Handy–Bessis bounds for a superconducting island with Josephson energy −30 cos 2φ − 3 sin 2φ − 4 cos 3φ − 3 sin 3φ

A superconducting island has H = 4n² + V in units of its charging energy e²/2C, with V = −30 cos 2φ − 3 sin 2φ − 4 cos 3φ − 3 sin 3φ. The phase φ has period 2π, and n = −i d/dφ counts Cooper pairs, with no cut-off. V has a local minimum of −34.7 at φ ≈ 0.0939; a local minimum of −26.1 at φ ≈ 3.11; a local maximum of 28.6 at φ ≈ −1.40; a local maximum of 33.1 at φ ≈ 1.53. Bound the lowest level, E₀.

Bounds, including derived ones, are rounded outwards (lower ones down, upper ones up). Widths come from the printed numbers.

The lowest state has no node, so cₜ = ∫ψ cos tφ dφ and sₜ = ∫ψ sin tφ dφ are the moments of a positive measure. For a test function h, (H − E)h = R with
  R = −4h″ + (−30 cos 2φ − 3 sin 2φ − 4 cos 3φ − 3 sin 3φ − E)h.
At E = E₀, ∫Rψ dφ = 0. Taking h = cos tφ and sin tφ gives
  −2cₜ₊₃ − 15cₜ₊₂ + [4t² − E]cₜ − 15cₜ₋₂ − 2cₜ₋₃ − 1.5sₜ₊₃ − 1.5sₜ₊₂ + 1.5sₜ₋₂ + 1.5sₜ₋₃ = 0
  1.5cₜ₊₃ + 1.5cₜ₊₂ − 1.5cₜ₋₂ − 1.5cₜ₋₃ − 2sₜ₊₃ − 15sₜ₊₂ + [4t² − E]sₜ − 15sₜ₋₂ − 2sₜ₋₃ = 0
With c₀ = 1, in terms of E, c₁, s₁, c₂, s₂ and c₃,
  s₃ = (−E − 30c₂ − 3s₂ − 4c₃)/3
  s₄ = 1.72E − 3.12c₁ − 0.24Ec₁ + 5.72s₁ − 0.32Es₁ + 50.64c₂ + 5.44s₂ + 3.76c₃
  c₄ = −1.04E − 3.16c₁ − 0.32Ec₁ − 5.04s₁ + 0.24Es₁ − 31.48c₂ − 4.08s₂ − 9.32c₃
  s₅ = (−2550 − 3519E + 15624c₁ + 1398Ec₁ − 8444s₁ + 564Es₁ − 99528c₂ − 150Ec₂ − 6388s₂ − 200Es₂ + 6048c₃)/625
  c₅ = (−2775 + 6708E + 3932c₁ + 564Ec₁ + 26808s₁ − 1398Es₁ + 203471c₂ − 200Ec₂ + 21366s₂ + 150Es₂ + 37389c₃)/625

Their Toeplitz matrix must be positive. Where that fails, some h has R > 0, which the integral above forbids at E₀. At E = −25,
  h = 56 − 60 cos φ + 30 cos 2φ + cos 3φ
  h″ = 60 cos φ − 120 cos 2φ − 9 cos 3φ
  R = 948 − 915 cos φ + 46.5 sin φ − 330 cos 2φ − 78 sin 2φ + 737 cos 3φ − 78 sin 3φ − 330 cos 4φ + 45 sin 4φ − 75 cos 5φ − 46.5 sin 5φ − 2 cos 6φ − 1.5 sin 6φ
R is positive, with minimum 5.4 at φ ≈ 0.136. As h > 0 too, the local energy E + R/h exceeds E, and E₀ > −25 (Barta).
The table has the best bounds found as more moments are used, each with an exactly checked h. Diagonalization guides the search for E. The interval's width is relative to the first excitation energy, E₁ − E₀ ≈ 4.49.

moments up to | matrix size | E₀ | width | seconds
harmonic 4 | 5 | [−33.2, 29.8] | 14 | 0.04
harmonic 6 | 7 | [−23.0, −0.1] | 5.1 | 0.05
harmonic 8 | 9 | [−19.1, −17.1] | 0.45 | 0.07
harmonic 10 | 11 | [−18.24, −18.01] | 0.051 | 0.07
harmonic 12 | 13 | [−18.133, −18.115] | 0.0040 | 0.1
harmonic 14 | 15 | [−18.12455, −18.12364] | 2.0×10⁻⁴ | 0.1
harmonic 16 | 17 | [−18.124113, −18.124074] | 8.7×10⁻⁶ | 0.2
harmonic 20 | 21 | [−18.12409361, −18.12409356] | 1.1×10⁻⁸ | 0.5

E₀ is concave in the coefficient of sin 2φ in V, with slope ⟨sin 2φ⟩. The same method gives E₀ ≥ −18.2187292 at −3.7 and E₀ ≥ −18.0392731 at −2.3. The chords to E₀ ≤ −18.12409356 at −3 put ⟨sin 2φ⟩ in [0.121, 0.136], and diagonalization gives 0.128.

Let E* be the lowest level for V = −15 cos 2φ − 3 sin 2φ − 4 cos 3φ − 3 sin 3φ. With test functions h,
  R = −4h″ + (−15 cos 2φ − 3 sin 2φ − 4 cos 3φ − 3 sin 3φ − E)h
  −2cₜ₊₃ − 7.5cₜ₊₂ + [4t² − E]cₜ − 7.5cₜ₋₂ − 2cₜ₋₃ − 1.5sₜ₊₃ − 1.5sₜ₊₂ + 1.5sₜ₋₂ + 1.5sₜ₋₃ = 0
  1.5cₜ₊₃ + 1.5cₜ₊₂ − 1.5cₜ₋₂ − 1.5cₜ₋₃ − 2sₜ₊₃ − 7.5sₜ₊₂ + [4t² − E]sₜ − 7.5sₜ₋₂ − 2sₜ₋₃ = 0
  s₃ = (−E − 15c₂ − 3s₂ − 4c₃)/3
  s₄ = 0.92E − 1.32c₁ − 0.24Ec₁ + 3.32s₁ − 0.32Es₁ + 12.84c₂ + 3.04s₂ + 2.36c₃
  c₄ = −0.44E − 0.76c₁ − 0.32Ec₁ − 3.24s₁ + 0.24Es₁ − 6.88c₂ − 2.28s₂ − 4.52c₃
At E = −12,
  h = 58 − 40 cos φ + 20 sin φ + 30 cos 2φ − 10 sin 2φ + cos 3φ + 10 sin 3φ
  h″ = 40 cos φ − 20 sin φ − 120 cos 2φ + 40 sin 2φ − 9 cos 3φ − 90 sin 3φ
  R = 469 − 437.5 cos φ + 391.5 sin φ + 20 cos 2φ − 354 sin 2φ + 146 cos 3φ + 216 sin 3φ − 130 cos 4φ + 50 sin 4φ − 67.5 cos 5φ − 101.5 sin 5φ + 13 cos 6φ − 21.5 sin 6φ
R is positive, with minimum 11 at φ ≈ 0.0412. Also h > 0, so E* > −12.
Moments up to harmonic 20 put E* in [−7.35967879, −7.35967877], and E* − E₀ in [10.76441477, 10.76441484].